Second-order bounds on the C3–C4 π bond order in NH₂CHCHCHCHCHO

C₅H₇NO is the planar all-trans zigzag NH₂–CH–CH–CH–CH–CH–O, numbered 1 to 7 in that order. Its chain bonds lie in the yz plane at ±30° to +y, with the even atoms towards +z, and all its angles are 120°. It has N1–C2 = 1.36, C2–C3 = 1.37, C3–C4 = 1.44, C4–C5 = 1.37, C5–C6 = 1.46, C6–O7 = 1.22, N–H = 1.01 and C–H = 1.09 Å. Ĥ is the Coulomb Hamiltonian of 8 π electrons (44 more are frozen) in 7 orbitals: π₁² π₂² π₃² π₄² of Hartree–Fock (RHF) in cc-pVDZ, and the 3 virtual π combinations closest to the STO-3G space. Its rounded integrals define a finite-basis problem, not the continuum one. Energies are in Eh, with totals counted from E(RHF) = −322.706 Eh. The Fock levels are π₁ −0.530 (49% on N1), π₂ −0.507 (46% on O7), π₃ −0.411 (32% on C4), π₄ −0.279, π₅ 0.169 (28% on C4), π₆ 0.308 (29% on C6) and π₇ 0.408 (27% each on C4 and C5). Percentages are uncertified weights of orbitals on atoms and, below, of vectors in excitations i → a of the RHF determinant (only the largest are listed).

ψ is the lowest of 490 ¹A′ states (in Cs), and A is the C3–C4 π bond order, ½(u†v + v†u) summed over spin, for their atomic p_x orbitals u and v. Operators are projected on these states. Atomic orbitals are the valence STO-3G functions, projected on the active orbitals and Löwdin-orthogonalized. Enclose ⟨A⟩ in ψ with a width quadratic in the error of the trial states φ: configuration interaction truncated by excitation rank. A sharp floor under the second level may be used. Bounds are rounded outwards. Widths are taken from the printed bounds; other table entries, intermediate steps and diagnostics use unrounded values.

As exceptions, shares of the width and ratios quoted in the text come from the printed numbers. The bound s on the sine of φ's angle to ψ is rounded up.

The one-electron matrix of A has the rounded eigenvalues −0.5, 0 (×5), 0.5. Filling the unrounded ones from either end with 4 pairs gives A₋ = −1 ≤ A ≤ A₊ = 1. The second ¹A′ level (84% π₄ → π₅), rounded down, is β = 0.211. A verified Cholesky factorization of Ĥ − β plus a rank-one term proves that only ψ lies below it (this step needs the whole matrix, and is not timed below). Let E and a be the means in φ, r = (Ĥ − E)φ, σ = ‖r‖ and f = (A − a)φ. By Temple and Eckart, the sine of φ's angle to ψ is at most s = σ/√(σ² + (β − E)²).

For x ⊥ φ, subtracting [Ĥ, |x⟩⟨φ| − |φ⟩⟨x|] from A leaves ⟨A⟩ unchanged since ψ is an eigenstate (the hypervirial theorem). In φ, the mean becomes a′ = a − 2⟨r, x⟩ and the spread ρ = ‖f − Kx‖, where K is Ĥ − E projected off φ. Splitting ψ along and across φ then puts ⟨A⟩ between a′ ∓ 2sρ + s²(A∓ − a′ ∓ 2σ‖x‖), and solving Kx ≈ f removes the term linear in s.

CISDTQ has E = −0.0710 and σ = 0.01267, so s = 0.01267/√(0.01267² + 0.2820²) ≈ 0.0449. It has a = 0.37263, ‖f‖ = 0.4950 and ⟨r, f⟩ = −1.06×10⁻⁵. On f, K has mean 0.46650 and root mean square 0.52036, so the best multiple is x = (0.46650/0.52036²) f = 1.72 f, with ρ = 0.4950×√(1 − (0.46650/0.52036)²) ≈ 0.219. With x minimizing ρ among m vectors f, Kf, …:
m | ms | ρ | ‖x‖ | a′ | 2sρ | lower | upper
0 | – | 0.495 | 0 | 0.37263 | 0.0445 | 0.325 | 0.419
1 | 0.7 | 0.219 | 0.853 | 0.37267 | 0.0197 | 0.350 | 0.394
2 | 2 | 0.107 | 1.17 | 0.37240 | 0.00958 | 0.359 | 0.384
4 | 3 | 0.0291 | 1.32 | 0.37251 | 0.00261 | 0.3670 | 0.3765
8 | 4 | 0.00356 | 1.34 | 0.37252 | 0.000320 | 0.3693 | 0.3742
16 | 6 | 5.38×10⁻⁵ | 1.34 | 0.37252 | 4.83×10⁻⁶ | 0.3696 | 0.3739

At m = 16 the bounds are 0.37252 − 4.83×10⁻⁶ − 0.00202×(1.373 + 0.034) and 0.37252 + 4.83×10⁻⁶ + 0.00202×(0.627 + 0.034). The two terms in ρ are then 0.22% of the width, against 95% at m = 0. The last x is 22% π₃ → π₅, 19% π₄ → π₇ and 16% π₄ → π₅, and its largest contributions to a′ − a are −2.7×10⁻⁵ (π₂² π₃² π₄² → π₅² π₆² π₇²), −1.7×10⁻⁵ (π₂² π₃ π₄² → π₅² π₆ π₇²) and −1.6×10⁻⁵ (π₂² π₃² π₄ → π₅ π₆² π₇²).

Diagonalization gives 0.3725, from which these errors are counted. Each row uses the first m within 15% of its best width (before clipping to A's range), and the last column divides its width by 0.0295, the distance from RHF's 0.4020 to the uncertified true 0.3725 (A₋ or A₊ marks a bound no better than that):
φ | dimension | σ | s | error of a | of the last a′ | width at m = 0 | m used | lower | upper | relative width
RHF | 1 | 0.239 | 0.749 | 0.029 | −0.0043 | 2.0 | 2 | A₋ | A₊ | 68
CISD | 91 | 0.0785 | 0.272 | 0.0049 | 0.00052 | 0.70 | 8 | 0.25 | 0.44 | 6.4
CISDT | 255 | 0.0754 | 0.262 | 0.0024 | 0.00069 | 0.66 | 8 | 0.26 | 0.44 | 6.1
CISDTQ | 420 | 0.0127 | 0.0449 | 0.00013 | 1.5×10⁻⁵ | 0.094 | 16 | 0.3696 | 0.3739 | 0.15
CISDTQ5 | 480 | 0.0108 | 0.0383 | 7.3×10⁻⁵ | 1.3×10⁻⁵ | 0.080 | 16 | 0.3704 | 0.3735 | 0.11

From CISD to CISDTQ5, s falls 7.1-fold, the plain width 8.8-fold and the corrected one 61-fold. The RHF value, 0.40196, is first excluded by CISDTQ, and CISDTQ5 proves that correlation in this space lowers ⟨A⟩ by 0.0284 to 0.0316. Of the uncertified shift, −0.0295, changes of occupation (chiefly π₂ −0.051, π₃ −0.049, π₄ −0.075, π₅ +0.095 and π₆ +0.056) supply −0.0100. The other −0.0195 is off-diagonal, A_pq times the density matrix, with its largest terms from π₄–π₅ (2×0.124×(−0.0839) ≈ −0.021), π₃–π₅ (2×0.154×0.0257 ≈ 0.0079) and π₃–π₆ (2×0.104×(−0.0316) ≈ −0.0066).

Changing C6–O7 from 1.22 Å, with new orbitals, CISDTQ5 gives:
C6–O7 | RHF | range | s | m | ρ | a′ | lower | upper
1.10 Å | 0.392 | [−1, 1] | 0.034 | 16 | 4.6×10⁻⁵ | 0.3664 | 0.3647 | 0.3672
1.30 Å | 0.41 | [−1, 1] | 0.042 | 16 | 6.3×10⁻⁵ | 0.3772 | 0.3747 | 0.3784
1.50 Å | 0.433 | [−1, 1] | 0.050 | 16 | 0.00011 | 0.3922 | 0.3887 | 0.3938

So ⟨A⟩ rises at each step from 1.10 Å to 1.50 Å.